A sum of squares for seven Pauli strings on three qubits

Each site has a spin ½ with Pauli matrices X, Y, Z, and a string is a product of these. Enclose the lowest eigenvalue E₀ of
  (a) H = −Z₂ + 3Y₂ − 2Z₁Z₃ + 4Z₂X₃ + 2Z₂Z₃ − Y₂Z₃ + 4Z₁X₂Z₃
  (b) H = Z₂ − 2Y₂ − Z₁Z₃ − Z₂X₃ − 2Z₂Z₃ + 2Y₂Z₃ − Z₁X₂Z₃

Bounds are rounded outwards (lower ones down, upper ones up). Unless stated otherwise, percentages come from the rounded numbers as printed.

(a) Giving each term its own lowest eigenvalue, E₀ ≥ −17. The aim is to write the energy as a constant plus squares A†A, whose means cannot be negative. In A†A, two strings with real coefficients leave a cross term only if they commute, and a relative factor i reverses that. Take
  A₁ = Z₁Z₃ + 12Z₂X₃ − 2X₃ − 3iY₃ − 5iX₂X₃ + 2X₂Y₃ + 8Z₁Y₂Y₃
    A₁†A₁ = 251 − 6Z₁X₃ + 10Z₁X₂Y₃ − 48Z₂ + 72Z₂Z₃ + 120Y₂ − 48Y₂Z₃ + 192Z₁X₂Z₃ − 32Z₃
  A₂ = 6Z₂ + Z₃ + 8X₃ − iX₂ − iY₃ + 3iZ₁Y₃
    A₂†A₂ = 112 + 12Z₂Z₃ + 96Z₂X₃ + 12Y₂ − 2X₃ + 6Z₁X₃ + 16Z₃ − 48Z₁Z₃ + 2X₂Y₃ − 6Z₁X₂Y₃ − 6Z₁
Let W = A₁†A₁ + 2A₂†A₂, and compare it with the energy term by term:
operator | coefficient in W | in 48H
Z₂ | −48 | −48
Y₂ | 120 + 2·12 = 144 | 144
Z₁Z₃ | 2·(−48) = −96 | −96
Z₂X₃ | 2·96 = 192 | 192
Z₂Z₃ | 72 + 2·12 = 96 | 96
Y₂Z₃ | −48 | −48
Z₁X₂Z₃ | 192 | 192
Z₁X₃ | −6 + 2·6 = 6 | 0
Z₁X₂Y₃ | 10 + 2·(−6) = −2 | 0
Z₃ | −32 + 2·16 = 0 | 0
X₃ | 2·(−2) = −4 | 0
X₂Y₃ | 2·2 = 4 | 0
Z₁ | 2·(−6) = −12 | 0
1 | 251 + 2·112 = 475 | 0
So 48H = W − 475 − 6Z₁X₃ + 2Z₁X₂Y₃ + 4X₃ − 4X₂Y₃ + 12Z₁. As ⟨W⟩ ≥ 0 and no string's mean exceeds 1 in size, E₀ ≥ (−475 − 6 − 2 − 4 − 4 − 12)/48 = −503/48 ≥ −10.4792.

For an upper bound, take the state (unnormalized, with Z = 1 on ↑):
  (3 + i)|↓↑↑⟩ − 7|↓↑↓⟩ + (2 + i)|↓↓↑⟩ + (3 + 3i)|↓↓↓⟩ on sites 1, 2 and 3, with ⟨Y₂⟩ = −20/41, ⟨Z₂⟩ = 18/41, ⟨Z₁Z₃⟩ = 26/41, ⟨Y₂Z₃⟩ = 22/41, ⟨Z₂X₃⟩ = −30/41, ⟨Z₂Z₃⟩ = −13/41, ⟨Z₁X₂Z₃⟩ = −28/41
This gives ⟨H⟩ = −18/41 + 3·(−20/41) − 2·(26/41) + 4·(−30/41) + 2·(−13/41) − 22/41 + 4·(−28/41) = −10.

Hence −10.4792 ≤ E₀ ≤ −10, a gap of 4.8% of the trial energy's depth below the spectrum's mean (at 0). Numerically (uncertified) E₀ ≈ −10.0766, so the lower bound has 84% of the slack. Of the unrounded lower bound's slack in the ground state, in shares rounded to add up, the squares in turn hold 19%, 18%, and the leftover terms 63%.

(b) Term by term, E₀ ≥ −10. Take
  A₁ = 3Y₂ − 9Z₂X₃ − 3iY₃ − 9iX₂X₃ − 3iY₂Y₃ + iZ₁X₂Y₃ + X₂Y₃ + 3Z₁Y₂Y₃
    A₁†A₁ = 200 − 54Z₂X₃ + 6Z₁Z₂Y₃ + 18Z₁Y₃ − 108Z₂Z₃ − 144Y₂ + 18Y₂Z₃ − 54Z₁X₂Z₃ − 6Z₁X₂ − 18Z₃ + 12Z₂
  A₂ = 3 − 3Z₁Z₃ + iZ₁Z₂Y₃
    A₂†A₂ = 19 − 18Z₁Z₃ − 6Z₂X₃
  A₃ = 3Y₂ − 7Z₂Z₃ − 2Y₂Z₃ + 9iX₂ − iZ₁Z₂ + iZ₁Y₂ − iZ₁X₂Y₃
    A₃†A₃ = 146 − 12Z₃ + 54Z₂ + 6Z₁X₂ − 6Z₁Z₂Y₃ + 126Y₂Z₃ − 18Z₁X₂Z₃ − 36Z₂Z₃ − 18Z₁Y₃
Let W = A₁†A₁ + 3A₂†A₂ + A₃†A₃:
operator | in W | in 72H
Z₂ | 12 + 54 = 66 | 72
Y₂ | −144 | −144
Z₁Z₃ | 3·(−18) = −54 | −72
Z₂X₃ | −54 + 3·(−6) = −72 | −72
Z₂Z₃ | −108 − 36 = −144 | −144
Y₂Z₃ | 18 + 126 = 144 | 144
Z₁X₂Z₃ | −54 − 18 = −72 | −72
Z₁Z₂Y₃ | 6 − 6 = 0 | 0
Z₁Y₃ | 18 − 18 = 0 | 0
Z₁X₂ | −6 + 6 = 0 | 0
Z₃ | −18 − 12 = −30 | 0
1 | 200 + 3·19 + 146 = 403 | 0
So 72H = W − 403 + 6Z₂ − 18Z₁Z₃ + 30Z₃. Thus E₀ ≥ (−403 − 6 − 18 − 30)/72 = −457/72 ≥ −6.3473.

For an upper bound, start from the state with Z₁ = Z₃ = −1, Y₂ = 1. With c = cos θ and s = sin θ, U = exp(iθG/2) has U†PU = cP + i·sPG if P anticommutes with G. Apply U in turn for
  G = X₂, c₁ = 4/5, s₁ = 3/5
  G = Z₁Z₂Y₃, c₂ = 24/25, s₂ = −7/25
  G = Z₁Z₂, c₃ = 24/25, s₃ = −7/25
Only products of the fixed strings have nonzero means in the starting state, so ⟨Z₂⟩ = −s₁ = −3/5, ⟨Y₂⟩ = c₁c₂c₃ = 2304/3125, ⟨Z₁Z₃⟩ = c₂ = 24/25, ⟨Z₂X₃⟩ = −s₂ = 7/25, ⟨Z₂Z₃⟩ = s₁c₂ = 72/125, ⟨Y₂Z₃⟩ = −c₁c₃ = −96/125, ⟨Z₁X₂Z₃⟩ = −c₁s₃ = 28/125. This gives ⟨H⟩ = −3/5 − 2·(2304/3125) − 24/25 − 7/25 − 2·(72/125) + 2·(−96/125) − 28/125 ≤ −6.2265.

Hence −6.3473 ≤ E₀ ≤ −6.2265, a gap of 1.9% of the trial energy's depth below the spectrum's mean (at 0). Numerically E₀ ≈ −6.2350, so the lower bound has 93% of the slack. The squares hold 27%, 3%, 16%, and the leftover terms 54%.